Frustrating spins 1/2 on an 11-site fragment of the face-centred cubic lattice

All 11 sites have spin s = 1/2. H = Σ J Sᵢ·Sⱼ over 16 bonds:
J = 1 on 1–4, 1–6, 2–4, 2–5, 2–6, 2–7, 3–5, 3–7, 4–8, 5–9, 6–10, 7–11
J = x on 4–6, 5–7, 8–10, 9–11
As x rises from 0, bound the first point x* at which the ground state's total spin changes.

Bounds are rounded outwards (lower ones down, upper ones up), and the intercepts and slopes of the states' lines are rounded up. Percentages come from the printed bounds.

Write H = A + xB. For x ≤ 0, Lieb–Mattis applies to the sublattices {1,2,3,8,9,10,11} and {4,5,6,7}, of spins 7×1/2 = 7/2 and 4×1/2 = 2, so S = 3/2. Let E be the lowest energy with S = 3/2, and F that of the other 5 sectors. Certified diagonalization (<0.1 s) gives, at x = 0:
S | multiplets | energy ≥ | slope ⟨B⟩ ≤
1/2 | 132 | −4.501 | 0.721
3/2 | 165 | −4.744 | 0.725
5/2 | 110 | −3.491 | 0.923
7/2 | 44 | −1.895 | 0.995
9/2 | 10 | 0.066 | 1.001
The one sector left out has energy ≥ 2.999.

Split B into solvable pieces:
  S₄·S₆ ≥ −(1/2)×(1/2 + 1) = −0.75; likewise S₅·S₇
  S₈·S₁₀ ≥ −(1/2)×(1/2 + 1) = −0.75; likewise S₉·S₁₁
So B ≥ −2×0.75 − 2×0.75 = −3. By Weyl, F ≥ −4.501 − 3x while E's state at x = 0 gives E ≤ −4.743 + 0.725x, so x* ≥ 0.242/3.725 ≥ 0.0649.

E and F are concave, so they lie above their chords and below their states' lines ⟨A⟩ + x⟨B⟩. The spin holds while one of E's lines is under F's chords, and has changed once one of F's lines is under E's chords. A coarse scan first finds the spin changed at x = 1, so start there.
x = 1: E ≥ −4.558 with line −3.727 − 0.829x, and F ≥ −4.789 (S = 1/2) with line −3.686 − 1.101x.
  −4.743 + 0.725x minus F's chord is −0.242 at 0 and 0.771 at 1, so x* ≥ 1×0.242/1.013 ≥ 0.23.
  −3.686 − 1.101x minus E's chord is 1.058 at 0 and −0.229 at 1, so x* ≤ 1×1.058/1.287 ≤ 0.83.
x = 0.5: E ≥ −4.465 with line −4.621 + 0.314x, and F ≥ −4.423 (S = 1/2) with line −4.211 − 0.421x.
  [0, 0.5] is safe: at worst, at 0.5, −4.464 < −4.423.
  −4.621 + 0.314x minus F's chord is −0.041 at 0.5 and 0.482 at 1, so x* ≥ 0.5 + 0.5×0.041/0.523 ≥ 0.53.
  −4.211 − 0.421x minus E's chord is 0.0435 at 0.5 and −0.074 at 1, so x* ≤ 0.5 + 0.5×0.0435/0.1175 ≤ 0.69.
x = 0.8: E ≥ −4.45 with line −4.235 − 0.267x, and F ≥ −4.6 (S = 1/2) with line −3.967 − 0.789x.
  −4.621 + 0.314x minus F's chord is −0.041 at 0.5 and 0.2302 at 0.8, so x* ≥ 0.5 + 0.3×0.041/0.2712 ≥ 0.545.
  −4.211 − 0.421x minus E's chord is 0.0435 at 0.5 and −0.0978 at 0.8, so x* ≤ 0.5 + 0.3×0.0435/0.1413 ≤ 0.593.
x = 0.57: E ≥ −4.447 with line −4.564 + 0.208x, and F ≥ −4.455 (S = 1/2) with line −4.174 − 0.49x.
  −4.564 + 0.208x minus F's chord is −0.037 at 0.5 and 0.00956 at 0.57, so x* ≥ 0.5 + 0.07×0.037/0.04656 ≥ 0.5556.
  −4.174 − 0.49x minus E's chord is 0.046 at 0.5 and −0.0063 at 0.57, so x* ≤ 0.5 + 0.07×0.046/0.0523 ≤ 0.5616.
x = 0.56: E ≥ −4.4484 with line −4.5738 + 0.2241x, and F ≥ −4.4494 (S = 1/2) with line −4.1808 − 0.4795x.
  −4.5738 + 0.2241x minus F's chord is −0.03875 at 0.5 and 0.001096 at 0.56, so x* ≥ 0.5 + 0.06×0.03875/0.039846 ≥ 0.5583.
  −4.1808 − 0.4795x minus E's chord is 0.04445 at 0.5 and −0.00092 at 0.56, so x* ≤ 0.5 + 0.06×0.04445/0.04537 ≤ 0.5588.

So 0.5583 ≤ x* ≤ 0.5588. The width is 0.090% of the lower end, and Weyl's bound reached 12% of that end. Classical spins start to cant near 0.293. Further diagonalization finds a ground state with S = 1/2 at x = 0.56, 1 and 1.5; S = 3/2 at x = 2, 3, 5 and 10.